Stability against breakup of charges (+3, −1, −1, −1) of masses (10, 2, 1.5, 1) in a plane

Four point charges move in a continuous plane, with H = Σ pᵢ²/2mᵢ + Σᵢ<ⱼ qᵢqⱼ/rᵢⱼ and ħ = 1. Particles 1 to 4 have charges +3, −1, −1, −1 and masses 10, 2, 1.5, 1. E is the bottom of the spectrum, at zero total momentum. Labels such as 12 name groups of particles. Is there a bound state, and by how much?

All bounds are rounded outwards (lower ones down, upper ones up). Percentages come from the printed numbers and, except the first trial function's, are rounded down.

By the HVZ theorem the continuum starts at the lowest breakup into two fragments. A trial energy proves binding only against lower bounds on those. A fragment with no attraction counts as 0, and a pair with attraction −g/r and ν = 1/mᵢ + 1/mⱼ has −2g²/ν. Triples are bounded below by a verified local energy (Barta) or by their pairs. Upper bounds come from Gaussians or from their own breakups. Rounded outwards:
12: g = 3, ν = 0.6, energy −30
13: g = 3, ν = 23/30, energy [−23.479, −23.478]
14: g = 3, ν = 1.1, energy [−16.364, −16.363]
123: [−44.126, −44.013], at least 46% below its pair 12
124: [−39.040, −38.920], at least 29% below its pair 12
134: [−33.036, −32.942], at least 40% below its pair 13

The breakups are:
fragments | their charges | energy
123 + 4 | +1, −1 | [−44.126, −44.013]
124 + 3 | +1, −1 | [−39.040, −38.920]
134 + 2 | +1, −1 | [−33.036, −32.942]
12 + 34 | +2, −2 | −30
13 + 24 | +2, −2 | [−23.479, −23.478]
14 + 23 | +2, −2 | [−16.364, −16.363]
234 + 1 | −3, +3 | 0
The lowest is 123 + 4. If the lowest breakup has oppositely charged fragments, their 1/r tail binds them. Here every breakup is of that type. So the system is bound whatever a trial function gives.

A first trial function is exp(−Σ aᵢⱼrᵢⱼ²), with a₁₂ = 35, a₁₃ = 15, a₁₄ = 2.0 and the rest zero. Its kinetic energy is Σaν ≈ (35 × 0.6 + 15 × 23/30 + 2.0 × 1.1) ≈ 34.7. Each ⟨1/r⟩ is √(2π/Ω), where Ω is the pair's resistance in a network of conductances aᵢⱼ: Ω₁₂ = 0.02857, Ω₁₃ = 0.06667, Ω₁₄ = 0.5000, Ω₂₃ = 0.09524, Ω₂₄ = 0.5286, Ω₃₄ = 0.5667. The potential energy is −3 × 14.83 − 3 × 9.708 − 3 × 3.545 + 8.122 + 3.448 + 3.330 ≈ −69.3. The total, about −34.6, is 22% short of −44.126.

Sums of such Gaussians, with every aᵢⱼ locally optimized as a random search adds terms, under a growing cap on their widths, give in ball arithmetic the upper bounds U. Margins are relative, and rounded down.
Gaussians | U | margin below −44.126 | below −44.013 (no proof) | seconds
1 | −34.6 | −21.6% | −21.4% | 0.03
3 | −42.8 | −3.01% | −2.76% | 0.08
8 | −46.2 | 4.70% | 4.96% | 0.2
20 | −47.338 | 7.27% | 7.55% | 0.9
60 | −47.661 | 8.01% | 8.28% | 2.3
200 | −47.694 | 8.08% | 8.36% | 9.4

U first passes −44.126 with eight Gaussians. The system is bound, by at least 3.56. A separate splitting of H into triples gives E ≥ −48.44, so the binding energy is at most 4.43.

In the last trial state (⟨1/r⟩ is rounded so as to raise the energy, and ⟨r⟩ is uncertified):
pairs | qᵢqⱼ | ⟨1/r⟩ | ⟨r⟩ | ⟨r⟩ of the pair alone
12 | −3 | 18.159 | 0.115 | 0.100
13 | −3 | 12.776 | 0.168 | 0.128
14 | −3 | 6.8600 | 0.326 | 0.183
23 | +1 | 8.1357 | 0.213 | –
24 | +1 | 5.2445 | 0.355 | –
34 | +1 | 4.6177 | 0.385 | –